A particle in a polyiamond of eight triangles

·· ▲A ▼B ▲C ▼D
▲E ▼F ▲G ▼H ··

These equilateral triangles of side 1 are joined along their common edges. Bound the lowest eigenvalue λ₁ of the continuum −∇² with hard walls. How much must be known about the higher levels?

Bounds are rounded outwards (lower ones down, upper ones up), and the tabulated levels μ are rounded down and Ritz values up. Gaps come from the printed bounds.

The area is 2√3, so Faber–Krahn gives λ₁ ≥ 5.244. Along the three lattice directions, chord lengths ℓ are at most (2, 2, 2) in A, B, C, F, G and H; (2, 2, 1) in D and E. Each chord costs at least π²/ℓ², |∇ψ|² is 2/3 of the three squared derivatives' sum, and no triangle has a smaller Σ1/ℓ² than the first, so λ₁ ≥ (2π²/3)(1/4 + 1/4 + 1/4) ≥ 4.934.

Crouzeix–Raviart functions are linear on each triangle and match only at edge midpoints. Their lowest level μ obeys μu = 16u − 4s, where s sums u over the other edges of an edge's two triangles. By Collatz–Wielandt, the largest s/u for any positive u on the 8 inner edges bounds μ from below:

edge | u | s | s/u ≤
AB | 7 | 9 + 9 = 18 | 2.572
AF | 9 | 7 + 7 + 9 = 23 | 2.556
BC | 9 | 7 + 7 + 9 = 23 | 2.556
CD | 7 | 9 + 9 = 18 | 2.572
CH | 9 | 9 + 7 + 7 = 23 | 2.556
EF | 7 | 9 + 9 = 18 | 2.572
FG | 9 | 9 + 7 + 7 = 23 | 2.556
GH | 7 | 9 + 9 = 18 | 2.572

So μ ≥ 16 − 4×18/7 = 40/7, from AB, CD, EF and GH. Liu's bound 1/λ₁ ≤ 1/μ + (0.1893h)² allows for what such functions miss on triangles of side h. With h = 1 it gives λ₁ ≥ 4.743. From above, take a continuous piecewise linear ψ with these values on the lattice with h = 1/2, where dots lie on the wall:

         ·   ·   ·   ·   ·
       ·   9  10   5   ·
     ·  10  15  10   ·
   ·   5  10   9   ·
 ·   ·   ·   ·   ·

With Σψ² = 837 and Σψψ′ = 1630 over neighbouring pairs, λ₁ ≤ 32(2511 − 1630)/(2511 + 1630) ≤ 6.809. On finer meshes, the same two methods give:

h | edges | μ | lower | upper | gap/upper | time
1/2 | 40 | 6.056 | 5.744 | 6.808 | 16% | 8 ms
1/4 | 176 | 6.17835 | 6.094 | 6.373 | 4.4% | 20 ms
1/8 | 736 | 6.21254 | 6.191 | 6.263 | 1.1% | 30 ms
1/16 | 3008 | 6.2215 | 6.216 | 6.235 | 0.30% | 0.1 s (also bounding λ₂ to λ₅)

The finest mesh also proves λ₂ ≥ ρ = 13.1. For a normalized trial state u of energy Λ < ρ and a field σ with div σ = −Λu, let η² = ∫|σ − ∇u|². Lehmann–Goerisch gives 1/λ₁ ≤ 1/Λ + ρη²/(Λ²(ρ − Λ)).

degree | triangles | η² | lower | upper Λ | gap/upper | time
2 | 32 | 0.018 | 6.208 | 6.243 | 0.56% | 10 ms
4 | 32 | 0.000121 | 6.22450 | 6.22474 | 0.0039% | 20 ms
2 | 40, graded | 0.0114 | 6.214 | 6.2362 | 0.36% | 10 ms
4 | 48, graded | 3.76×10⁻⁶ | 6.2246384 | 6.2246456 | 0.00012% | 20 ms

Keep degree 4 without grading, whose lowest Ritz values are 6.22474, 13.16, 17.93 and 20.96. With n states, ρ must bound level n + 1 and exceed the n-th of these.

n | source of ρ | ρ | λ₁ ≥ | gap/6.22474
1 | two equal discs (Krahn–Szegő) | 10.4 | 6.22443 | 0.0050%
1 | h = 1/2 | 11.0 | 6.22445 | 0.0047%
1 | h = 1/4 | 12.5 | 6.22449 | 0.0040%
1 | h = 1/16 | 13.1 | 6.22450 | 0.0039%
2 | h = 1/16 | 17.8 | 6.22454 | 0.0032%
4 | h = 1/16 | 30.4 | 6.22458 | 0.0026%